Weighted clusters for the SU(3) Heisenberg model on the bilayer Cairo pentagonal lattice, J = (1, 1, 1, 1)

SU(3) spins, each with three colours, sit on the infinite bilayer Cairo pentagonal lattice. Its 2D cell has twelve sites (A1 to A4, B1 to B8), and B7(0,−1) is B7 shifted by (0,−1) cells. Each cell's 26 bonds form four symmetry classes:
class 1, J₁ = 1: A1–B1, A1–B2, A1–B3, A1–B7(0,−1), A2–B4, A2–B5(0,1), A2–B6, A2–B8(1,0), A3–B1(1,0), A3–B2, A3–B3(1,1), A3–B7, A4–B4, A4–B5(−1,0), A4–B6(0,−1), A4–B8 (in a layer, making separate nets)
class 2, J₂ = 1: B1–B7, B2–B3(1,0), B4–B5, B6–B8 (in a layer, making dimers)
class 3, J₃ = 1: A1–A4, A2–A3 (rungs, making dimers)
class 4, J₄ = 1: B1–B8, B2–B4, B3–B5(−1,0), B6–B7 (rungs, making dimers)
H = Σ J Pᵢⱼ counts each bond once. Pᵢⱼ swaps two sites' colours. Bound the ground-state energy per site, e.

Bounds are rounded outwards (lower ones down, upper ones up). Unless stated otherwise, gaps and percentages come from the printed numbers.

Let p₁, p₂, p₃, p₄ be the means of ⟨P⟩ over each class. Then e = (4/3)p₁ + (1/3)p₂ + (1/6)p₃ + (1/3)p₄. The contents of Young diagrams with at most three rows show 2p₁ + p₂ + p₄ ≥ −2 on a four-arm star (B1, A1, B7, B8, A3(−1,0)) and 4p₁ + p₃ ≥ −2 on a five-arm star (A1, A4, B1, B2, B3, B7(0,−1)). Multiplying by 1/3 and 1/6 and summing gives e ≥ −1.0000.

Any state bounds e from above. These repeat a unit along the given cell vectors, perhaps with commuting or disjoint gates on top, so that interval arithmetic can evaluate them on the infinite lattice.
optimized unit | repeated by | e ≤
twelve unentangled spins | (1,0) (0,1) | 10⁻⁶
one 10-site, one 8-site and one 6-site cluster | (1,1) (1,−1) | −0.4398
one 10-site and one 2-site cluster joined by four 3-site gates | (1,0) (0,1) | −0.5394

For Anderson's cluster bound, spread one cell's total couplings, 16 for p₁, 4 for p₂, 2 for p₃ and 4 for p₄, over the matching terms in a cluster, to make an operator W. Averaged over its symmetry copies, ⟨W⟩ = 12e in the ground state, so e ≥ λ/12 for its lowest eigenvalue λ. The weights can be tuned, and other terms added with weights that cancel over equivalent places, since neither changes that average. These are four of 28 clusters tried with tuned weights, each the best trade-off of bound and simplicity in its size range, except II, picked as a weaker contrast:
I, a class-1 bond with five of its seven neighbours: A1, B1, A4, B8, B7, B2, A3(−1,0)
II, a class-4 bond with its six neighbours: B1, B8, B6, B7, A1, A4, A2(−1,0), A3(−1,0)
III, a class-1 bond with six of its seven neighbours and one further site: A1, B1, A4, B8, B7, B2, B3, A3(−1,0), B2(−1,0)
IV, a class-1 bond with its seven neighbours and two further sites: A1, B1, A4, B8, B7, B2, B3, A3(−1,0), B7(0,−1), B6, B2(−1,0)

The table has certified lower bounds on e, with the number of free weights in brackets. The gap is from a row's best bound to the best trial state's energy, relative to 1.2616, that state's depth below the infinite-temperature energy 13/18.
cluster | sites | bonds by class | equal weights | tuned weights | added pair terms | added three-site terms | gap | seconds
I | 7 | 4+1+1+1 | −1.2758 | −1.1157 (3) | −1.0544 (8) | −1.0402 (15) | 40% | 0.3
II | 8 | 4+2+2+2 | −1.3613 | −1.1922 (1) | none free | −1.1921 (2) | 52% | 0.3
III | 9 | 6+2+1+1 | −1.2233 | −1.0289 (6) | −1.0017 (20) | −0.9722 (49) | 34% | 2
IV | 11 | 7+3+1+2 | −1.1204 | −0.9161 (9) | −0.8662 (35) | not run | 26% | 10
On IV, tuned weights close 35% of the gap from −1.1204 and added pair terms 8.6%. The 7 sites of I beat the 8 of II by 0.1519.

Number the sites of IV from 1 to 11. Each row's terms share its weight evenly.
for | terms | equal weight | mean in a ground state of that W | tuned weight
p₁ | 1–2 | 16/7 | −0.056 | 6.08
p₁ | 1–6 | 16/7 | −0.775 | 2.75
p₁ | 1–7 | 16/7 | −0.208 | 2.93
p₁ | 1–9 | 16/7 | −0.775 | 2.75
p₁ | 2–8 | 16/7 | −0.657 | 1.05
p₁ | 3–4 | 16/7 | −0.909 | 0.15
p₁ | 8–11 | 16/7 | −0.826 | 0.29
p₂ | 2–5 | 4/3 | −0.247 | 2.71
p₂ | 4–10 | 4/3 | −0.463 | 1.14
p₂ | 7–11 | 4/3 | −0.722 | 0.15
p₃ | 1–3 | 2 | 0.014 | 2
p₄ | 2–4 | 2 | −0.261 | 2.81
p₄ | 5–10 | 2 | −0.713 | 1.19
Equal weights let p₁ be −0.909 on 3–4 but −0.056 on the equivalent 1–2. Tuning gives these two terms the weights 0.15 and 6.1, and both means become −0.456 in a mixture of the tuned W's lowest states. For the Young diagrams [5,3,3], [4,4,3], [6,3,2], [5,4,2], [7,3,1], W's lowest levels are −10.9938, −10.9905, −10.9789, −10.9569, −10.8079, and no other sector goes below the least of them. With these rounded weights, interval Cholesky factorization proves W ≥ −10.9939, so e ≥ −0.9162. The table's −0.9161 comes from a separate certificate, with the weights tuned to seven decimals.

That optimum still tells apart operators that the lattice makes equivalent. Added terms equalize the sets (a), (b) and (c) in turn, each the best of up to four tried, using twelve of the 26 further free weights.
set | added terms | mean just before its turn | weight
(a) | P on 1–5 | 0.316 | 0.25
(a) | P on 1–11 | 0.362 | 0.53
(a) | P on 3–10 | −0.543 | −0.19
(a) | P on 5–8 | −0.216 | −0.58
(a) | P on 7–8 | 0.021 | −0.01
(b) | P on 1–4 | 0.495 | 0.19
(b) | P on 2–3 | 0.533 | 0.32
(b) | P on 3–6 | 0.441 | 0.01
(b) | P on 3–7 | 0.491 | 0.06
(b) | P on 3–9 | 0.441 | 0.01
(b) | P on 4–8 | −0.170 | −0.59
(c) | P on 1–10 | 0.273 | 0.4
(c) | P on 3–5 | 0.365 | 0.03
(c) | P on 3–11 | 0.452 | 0.07
(c) | P on 8–10 | −0.069 | −0.5
The 13 earlier weights are now 5.21, 2.6, 2.62, 2.6, 2.26, 0.53, 0.18, 2.61, 1.24, 0.15, 2, 2.93, 1.07. With this rounding, W ≥ −10.4284, so e ≥ −0.8691, a gain of 0.0471. With unrounded weights, the three steps bring 55.5%, 26.8% and 17.7% of the gain. The table's −0.8662 comes from a separate certificate, with all 35 free weights tuned to seven decimals.

The best lower bound is the table's entry for IV with added pair terms, whose certificate isn't printed. So −0.8662 ≤ e ≤ −0.5394, which is 0.5394 to 0.8662 below the unentangled state's 0.
uncertified mean | optimum of cluster IV | best trial state | difference × coefficient in e
p₁ | −0.4360 | −0.1812 | 0.3397
p₂ | −0.4792 | −0.7014 | −0.0741
p₃ | −0.0706 | −0.2192 | −0.0248
p₄ | −0.3401 | −0.0827 | 0.0858
The last column adds up to 0.3266, which differs from cluster IV's gap of 0.3268 owing to rounding.

Retuning cluster III, without added terms, at other values of J₄ gives these bounds, beside its uncertified means:
J₄ | e ≥ | p₁ | p₂ | p₃ | p₄
0.25 | −0.9871 | −0.50 | −0.82 | −0.33 | −0.002
0.5 | −0.9916 | −0.48 | −0.81 | −0.36 | −0.10
0.75 | −1.0045 | −0.48 | −0.75 | −0.37 | −0.22
1.25 | −1.0668 | −0.44 | −0.56 | −0.47 | −0.51
1.5 | −1.1131 | −0.40 | −0.57 | −0.56 | −0.59
2 | −1.2155 | −0.37 | −0.59 | −0.61 | −0.63